Sum-rule bounds on the polarizability of formaldehyde oxide

Formaldehyde oxide, H₂COO, has a symmetric H₂C–O unit in the yz plane, with z pointing from C to O, and O′ turned about z by τ from the +y side. It has C–H = 1.09 Å, C–O = 1.26 Å, O–O′ = 1.32 Å, ∠HCO = 117°, ∠COO′ = 120° and τ = 0°. Ĥ is the Coulomb Hamiltonian of 8 electrons (16 more are frozen) in 8 orbitals: 1a″² 9a′² 10a′² 2a″² of Hartree–Fock (RHF) in aug-cc-pVDZ, and the 4 virtual combinations spanning their coupled response to an electric field along z. Its rounded integrals define a finite-basis problem, not the continuum one. Energies are in Eh, with totals counted from E(RHF) = −188.584 Eh. The Fock levels are 1a″ −0.678 (65% on O), 9a′ −0.586 (36% on O), 10a′ −0.421 (88% on O′), 2a″ −0.388 (76% on O′), v₁ 0.046 (63% on C), v₂ 0.276, v₃ 0.413 and v₄ 0.580. Percentages are uncertified weights of orbitals on sets of like atoms and, below, of vectors in excitations i → a of the RHF determinant (only the largest are listed).

ψ is the lowest of 900 ¹A′ states (in Cs). An excited state n, at ω above it, has strength s = |⟨n|Z|ψ⟩|², where Z sums the electrons' coordinates. Bound α_zz = 2Σs/ω in atomic units, from the sums m_k = Σsωᵏ, which are expectation values in ψ, and a sharp floor under ω. Bounds are rounded outwards. Widths are taken from the printed bounds; other table entries, intermediate steps and diagnostics use unrounded values.

Z takes ψ into 899 excited ¹A′ states, as 39% 2a″ → v₁, 29% 9a′ → v₂ and 14% 10a′ → v₃. The lowest (84% 2a″ → v₁) has ω ≥ Δ = 0.205. Both ψ and Δ come from an untimed diagonalization, and are then verified. The sums are m₀ = 5.59290, m₁ = 2.50670, m₂ = 1.37354 and m₃ = 0.886293. Putting every ω at Δ gives Unsöld's α_zz ≤ 2m₀/Δ = 11.186/0.205 ≈ 54.6. The mean is a₁ = m₁/m₀ = 0.44819, so by convexity α_zz ≥ 11.186/0.44819 ≈ 24.9. With the variance b₁² = m₂/m₀ − a₁² ≈ 0.04471, the worst case is a 2×2 matrix with elements a₁, b₁ and a* that has one level at Δ. That needs a* = 0.205 + 0.04471/(0.44819 − 0.205) ≈ 0.3888, so α_zz ≤ 11.186/(0.44819 − 0.04471/0.3888) ≈ 33.6. From m₃ the true element is a₂ ≈ 0.6343, and 11.186/(0.44819 − 0.04471/0.6343) ≈ 29.6 is a lower bound again. In general the sums through m_2k fix k Lanczos steps, and α_zz = 2m₀/(a₁ − b₁²/(a₂ − b₂²/…)). As the derivatives of 1/ω alternate in sign, this is too low when cut off after a_k (Gauss), and too high when closed by the a* that puts a pole at Δ (Radau):
k | a_k | b_k | a* | α_zz ≥ | ≤ | width/middle
1 | 0.4482 | 0.2114 | 0.3888 | 24.9 | 33.6 | 30%
2 | 0.6343 | 0.4411 | 0.9978 | 29.6 | 32.3 | 8.7%
3 | 1.265 | 0.5230 | 1.230 | 31.49 | 32.12 | 2.0%
4 | 1.686 | 0.7330 | 1.384 | 31.91 | 32.08 | 0.53%
5 | 2.015 | 0.8992 | 1.486 | 32.010 | 32.060 | 0.16%
6 | 2.349 | 1.155 | 1.750 | 32.036 | 32.056 | 0.062%
7 | 2.601 | 1.206 | 1.913 | 32.0468 | 32.0538 | 0.022%

The 7 steps take 6 ms. At k = 2, Gauss puts the rounded strengths 3.923 at 0.310 and 1.670 at 0.772, and Radau 2.047 at 0.205, 3.436 at 0.565 and 0.110 at 1.310. The uncertified spectrum's main lines are 1.94 at 0.206 (84% 2a″ → v₁), 0.980 at 0.454 (82% 1a″ → v₁) and 1.39 at 0.606 (84% 9a′ → v₂). Radau's pole at Δ gives 62% of its bound, and the real level 59% of α_zz. The upper side has 8.9% of the unrounded slack. The oscillator strengths sum to 2m₁ = 5.01, against 8 active electrons.

For comparison, coupled Hartree–Fock with all electrons and all of aug-cc-pVDZ gives α_zz = 35.5 (uncertified). At a frequency ν < 0.205, 2/ω becomes 1/(ω − ν) + 1/(ω + ν). At k = 7, the ν² coefficient of α_zz lies in [491.6, 493.6], and α_zz(ν) in:
ν | k = 1 | k = 2 | k = 7
0.061 | [25.4, 36.0] | [30.6, 34.4] | [34.037, 34.054]
0.12 | [26.8, 46.2] | [34.1, 43.3] | [42.445, 42.545]
0.18 | [29.7, 113.6] | [42.6, 100.9] | [93.9, 96.9]

Changing O–O′ from 1.32 Å, with new orbitals:
O–O′ | Δ | m₀ | a₁ | b₁ | α_zz at k = 1 | at k = 7
1.50 Å | 0.205 | 5.641 | 0.4792 | 0.175 | [23.5, 29.5] | [26.804, 26.817]
1.80 Å | 0.235 | 5.423 | 0.4818 | 0.191 | [22.5, 28.1] | [24.8360, 24.8415]
2.10 Å | 0.246 | 5.128 | 0.5070 | 0.228 | [20.2, 26.3] | [23.1095, 23.1128]

So α_zz falls at each step from 1.32 Å to 2.10 Å.